Second-order bounds on the quadrupole moment Θ_xx of OCHCHCHCHO

C₄H₄O₂ is the planar all-trans zigzag O–CH–CH–CH–CH–O, numbered 1 to 6 in that order. Its chain bonds lie in the yz plane at ±30° to +y, with the even atoms towards +z, and all its angles are 120°. Its bonds, and their symmetric copies, are O1–C2 = 1.21, C2–C3 = 1.48, C3–C4 = 1.35 and C–H = 1.09 Å. Ĥ is the Coulomb Hamiltonian of 6 π electrons (38 more are frozen) in 6 orbitals: π₁² π₂² π₃² of Hartree–Fock (RHF) in cc-pVDZ, and the 3 virtual π combinations closest to the STO-3G space. Its rounded integrals define a finite-basis problem, not the continuum one. Energies are in Eh, with totals counted from E(RHF) = −303.510 Eh. The Fock levels are π₁ −0.566 (22% each on O1 and O6), π₂ −0.544 (30% each on O1 and O6), π₃ −0.407 (37% each on C3 and C4), π₄ 0.114 (21% each on C3 and C4), π₅ 0.256 (31% each on C2 and C5) and π₆ 0.361 (28% each on C3 and C4). Percentages are uncertified weights of orbitals on atoms and, below, of vectors in excitations i → a of the RHF determinant (only the largest are listed).

ψ is the lowest of 92 ¹Ag states (in C₂h), and A is the quadrupole moment Θ_xx, ½Σq(3x² − r²) over all charges q, about the centre of nuclear charge (in ea₀²). Operators are projected on these states. Enclose ⟨A⟩ in ψ with a width quadratic in the error of the trial states φ: the normalized Møller–Plesset wavefunctions through a given order. A sharp floor under the second level may be used. Bounds are rounded outwards. Widths are taken from the printed bounds; other table entries, intermediate steps and diagnostics use unrounded values.

As exceptions, shares of the width and ratios quoted in the text come from the printed numbers. The bound s on the sine of φ's angle to ψ is rounded up.

The one-electron matrix of A has the rounded eigenvalues −1.02, 0.14, 5.54, 5.56, 14.35, 14.41, and the nuclei and frozen electrons add −36.84. Filling the unrounded ones from either end with 3 pairs gives A₋ = −27.6 ≤ A ≤ A₊ = 31.8. The second ¹Ag level (20% π₂ → π₄), rounded down, is β = 0.265. A verified Cholesky factorization of Ĥ − β plus a rank-one term proves that only ψ lies below it (this step needs the whole matrix, and is not timed below). Let E and a be the means in φ, r = (Ĥ − E)φ, σ = ‖r‖ and f = (A − a)φ. By Temple and Eckart, the sine of φ's angle to ψ is at most s = σ/√(σ² + (β − E)²).

For x ⊥ φ, subtracting [Ĥ, |x⟩⟨φ| − |φ⟩⟨x|] from A leaves ⟨A⟩ unchanged since ψ is an eigenstate (the hypervirial theorem). In φ, the mean becomes a′ = a − 2⟨r, x⟩ and the spread ρ = ‖f − Kx‖, where K is Ĥ − E projected off φ. Splitting ψ along and across φ then puts ⟨A⟩ between a′ ∓ 2sρ + s²(A∓ − a′ ∓ 2σ‖x‖), and solving Kx ≈ f removes the term linear in s.

Order 4 has E = −0.0851 and σ = 0.01976, so s = 0.01976/√(0.01976² + 0.3501²) ≈ 0.0564. It has a = 5.079, ‖f‖ = 7.391 and ⟨r, f⟩ = 0.0268. On f, K has mean 0.52053 and root mean square 0.53000, so the best multiple is x = (0.52053/0.53000²) f = 1.85 f, with ρ = 7.391×√(1 − (0.52053/0.53000)²) ≈ 1.39. With x minimizing ρ among m vectors f, Kf, …:
m | ms | ρ | ‖x‖ | a′ | 2sρ | lower | upper
0 | – | 7.39 | 0 | 5.079 | 0.833 | 4.1 | 6.0
1 | 0.1 | 1.39 | 13.7 | 4.980 | 0.157 | 4.71 | 5.23
2 | 0.5 | 0.390 | 14.5 | 4.948 | 0.0439 | 4.79 | 5.08
4 | 0.9 | 0.0946 | 14.6 | 4.945 | 0.0107 | 4.82 | 5.05
8 | 1 | 0.00671 | 14.7 | 4.944 | 0.000756 | 4.83 | 5.04
16 | 2 | 9.00×10⁻⁶ | 14.7 | 4.944 | 1.01×10⁻⁶ | 4.83 | 5.04

At m = 4 the bounds are 4.945 − 0.0107 − 0.00317×(32.54 + 0.58) and 4.945 + 0.0107 + 0.00317×(26.86 + 0.58). The two terms in ρ are then 9.3% of the width, against 88% at m = 0. The last x is 43% π₂ → π₄, 28% π₃ → π₅ and 13% π₁ → π₅, and its largest contributions to a′ − a are −0.013 (π₂ → π₄), −0.0099 (π₂² π₃ → π₄² π₅) and −0.0079 (π₁ π₃ → π₄²).

Diagonalization gives 4.9438, from which these errors are counted. Each row uses the first m within 15% of its best width, and the last column divides its width by 1.16, the distance from RHF's 6.10 to the uncertified true 4.94 (A₋ or A₊ marks a bound no better than that):
φ | dimension | σ | s | error of a | of the last a′ | width at m = 0 | m used | lower | upper | relative width
RHF | 1 | 0.264 | 0.706 | 1.2 | −0.36 | 56 | 2 | −19 | 26 | 39
order 1 | 30 | 0.119 | 0.339 | 1.1 | −0.093 | 19 | 2 | 0.2 | 9.1 | 7.7
order 2 | 87 | 0.0628 | 0.179 | 0.60 | −0.016 | 7.5 | 4 | 3.7 | 5.9 | 1.9
order 3 | 92 | 0.0351 | 0.100 | 0.30 | −0.0019 | 3.7 | 4 | 4.58 | 5.25 | 0.58
order 4 | 92 | 0.0198 | 0.0564 | 0.14 | −1.7×10⁻⁵ | 1.9 | 4 | 4.82 | 5.05 | 0.20
order 6 | 92 | 0.00580 | 0.0166 | 0.022 | 3.2×10⁻⁵ | 0.51 | 8 | 4.934 | 4.952 | 0.016
order 8 | 92 | 0.00152 | 0.00435 | 0.0017 | 5.0×10⁻⁶ | 0.13 | 8 | 4.9431 | 4.9444 | 0.0011

From order 1 to order 8, s falls 78-fold, the plain width 150-fold and the corrected one 6800-fold. The RHF value, 6.09528, is first excluded by order 2, and order 8 proves that correlation in this space lowers ⟨A⟩ by 1.1508 to 1.1522 ea₀². ⟨A⟩ is positive, as order 1 is the first to prove. Of the uncertified shift, −1.16, changes of occupation (chiefly π₁ −0.059, π₂ −0.068, π₃ −0.088, π₄ +0.105 and π₅ +0.064) supply −0.16. The other −1.00 is off-diagonal, A_pq times the density matrix, with its largest terms from π₂–π₄ (2×4.27×(−0.0390) ≈ −0.33), π₃–π₅ (2×3.41×(−0.0435) ≈ −0.30) and π₁–π₅ (2×2.72×(−0.0295) ≈ −0.16).

Changing C2–C3 from 1.48 Å, with new orbitals, order 8 gives:
C2–C3 | RHF | range | s | m | ρ | a′ | lower | upper
1.30 Å | 6.52 | [−23.7, 29.6] | 0.0073 | 8 | 0.0066 | 5.4303 | 5.4286 | 5.4317
1.60 Å | 5.69 | [−30.3, 33.4] | 0.0038 | 8 | 0.0020 | 4.48766 | 4.48717 | 4.48808
1.80 Å | 4.82 | [−35.4, 35.8] | 0.0034 | 8 | 0.00094 | 3.53654 | 3.53611 | 3.53691

So ⟨A⟩ falls at each step from 1.30 Å to 1.80 Å.